Lowest level of a polyomino of 16 squares with hard, attractive and free walls

· · · A B C ·
· · D E F G H
I J K L M · ·
N O · · P · ·

In the union of these 16 unit squares, a particle has the energy ∫|∇ψ|² + ∮αψ², so that ∂ψ/∂n + αψ = 0 on the boundary. Here α = 0 (free, or Neumann) along the top of D and the top of H; α = −0.5 along the left of D, the right of MP and the right of C; and α = ∞ (hard, ψ = 0) on every other wall. Bound the lowest eigenvalue λ, in the continuum, and decide its sign. How does λ respond to a change of one wall?

Bounds are rounded outwards (lower ones down, upper ones up). Gaps come from the printed numbers.

Along a straight run of squares, the energy per unit probability is at least the lowest level of an interval with the same length and end coefficients.

direction | runs | length | α at the ends | level ≥
along x | ABC | 3 | −0.5, ∞ | −0.185
along x | DEFGH, IJKLM | 5 | −0.5, ∞ | −0.243
along x | NO | 2 | ∞, ∞ | 2.467
along x | P | 1 | −0.5, ∞ | 1.358
along y | AEL | 3 | ∞, ∞ | 1.096
along y | BFMP | 4 | ∞, ∞ | 0.616
along y | CG, IN, JO | 2 | ∞, ∞ | 2.467
along y | DK | 2 | 0, ∞ | 0.616
along y | H | 1 | 0, ∞ | 2.467

No square's two runs are cheaper than D's, so slicing gives λ ≥ 0.373.

From above, try a piecewise bilinear ψ with these corner values:

 ·  ·  ·  0  0  0  0  ·
 ·  · 20  0 11  9  5  0
 0  0  0 12 13  0  0  0
 0  0  0  0  0 11  ·  ·
 0  0  0  ·  0  0  ·  ·

Summed over A to P, ∫|∇ψ|² = (484 + 610 + 334 + 1216 + 610 + 532 + 334 + 100 + 0 + 0 + 576 + 940 + 588 + 0 + 0 + 484)/6 = 3404/3 and ∫ψ² = (484 + 1204 + 604 + 2656 + 3196 + 2686 + 604 + 100 + 0 + 0 + 576 + 1876 + 1446 + 0 + 0 + 484)/36 = 3979/9. The integral of ψ² is 667/3 where α = −0.5. So λ ≤ 801/346 ≤ 2.316.

Hersch's method gives each shared edge its own number p, and adds p∫ψ² over that edge to the energy on one side and −p∫ψ² on the other, which changes nothing in total. Each square then separates into intervals with these Robin coefficients at their ends (α at walls), and λ is at least the lowest square's level. The table gives each interval's two coefficients and its ground state, with rounded constants and coordinates measured within the square, and adds up the exact levels, each rounded down.

square | x ends: ground state | y ends: ground state | level ≥
A | (∞, 0.5): sin(1.84x) | (−1.7, ∞): sinh(1.55(1−y)) | 3.373 − 2.418 = 0.955
B | (−0.5, 0.5): exp(−0.5x) | (−0.6, ∞): sin(1.05(1−y)) | −0.250 + 1.108 = 0.858
C | (−0.5, −0.5): cosh(1.04x − 0.52) | (−0.3, ∞): sin(1.35(1−y)) | −1.090 + 1.829 = 0.739
D | (−0.5, 0.7): sinh(0.375(1−x) + 0.60) | (1.3, 0): cos(0.943(1−y)) | −0.141 + 0.889 = 0.748
E | (−0.7, 0.1): cosh(0.909(1−x) + 0.11) | (0.5, 1.7): cos(1.29y − 0.37) | −0.827 + 1.666 = 0.839
F | (−0.1, 1.5): sin(0.914(1−x) + 0.55) | (−0.4, 0.6): sinh(0.194(1−y) + 0.33) | 0.836 − 0.038 = 0.798
G | (−1.5, 1.5): exp(−1.5x) | (∞, 0.3): sin(1.74y) | −2.250 + 3.032 = 0.782
H | (−1.5, ∞): sinh(1.29(1−x)) | (∞, 0): sin(πy/2) | −1.659 + 2.467 = 0.808
I | (∞, −1.1): sinh(0.553x) | (−0.6, ∞): sin(1.05(1−y)) | −0.307 + 1.108 = 0.801
J | (1.1, −2.1): cosh(2.12x + 0.58) | (2.1, ∞): sin(2.31(1−y)) | −4.492 + 5.330 = 0.838
K | (2.1, 0.4): sin(1.31x + 0.56) | (∞, −1.3): sinh(0.978y) | 1.715 − 0.956 = 0.759
L | (−0.4, −0.1): cosh(0.740(1−x) − 0.14) | (∞, −0.5): sin(1.17y) | −0.549 + 1.358 = 0.809
M | (0.1, −0.5): cosh(0.719x + 0.14) | (1.1, 0.4): cos(1.12y − 0.78) | −0.517 + 1.253 = 0.736
N | (∞, −1.7): sinh(1.55x) | (∞, 0.6): sin(1.88y) | −2.418 + 3.533 = 1.115
O | (1.7, ∞): sin(2.22(1−x)) | (∞, −2.1): sinh(2.03y) | 4.944 − 4.116 = 0.828
P | (∞, −0.5): sin(1.17x) | (∞, −1.1): sinh(0.553y) | 1.358 − 0.307 = 1.051

Hence λ ≥ 0.736, set by M. Subdividing tightens this. Each row below uses the optimal p on its grid for the lower bound, and Rayleigh–Ritz with piecewise biquadratic functions for the upper one. The best trial state's kinetic energy is 1.72. Graded parts grow as 1:3:5:… from both ends.

parts per side | numbers p | functions | lower | upper | gap/kinetic energy | time
1 | 20 | 50 | 0.780 | 1.605 | 48% | 10 ms
2 equal | 104 | 230 | 0.925 | 1.485 | 33% | 30 ms
4 graded | 464 | 974 | 1.095 | 1.359 | 15% | 70 ms
8 graded | 1952 | 3998 | 1.194 | 1.310 | 6.7% | 0.3 s
16 graded | 8000 | 16190 | 1.242 | 1.291 | 2.8% | 1.1 s

The attraction is too weak to pull λ below zero, which slicing is the first to prove.

With a single wall changed, the same two methods give these enclosures of λ, for seven of the 16 walls.

wall | α | lower | upper
top of D | 0 → ∞ | 1.644 | 1.686
top of H | 0 → ∞ | 1.232 | 1.304
left of D | −0.5 → 0 | 1.444 | 1.500
right of C | −0.5 → 0 | 1.229 | 1.300
right of MP | −0.5 → 0 | 1.262 | 1.334
top of ABC | ∞ → 0 | 0.5623 | 0.5719
bottom of NO | ∞ → 0 | 1.227 | 1.297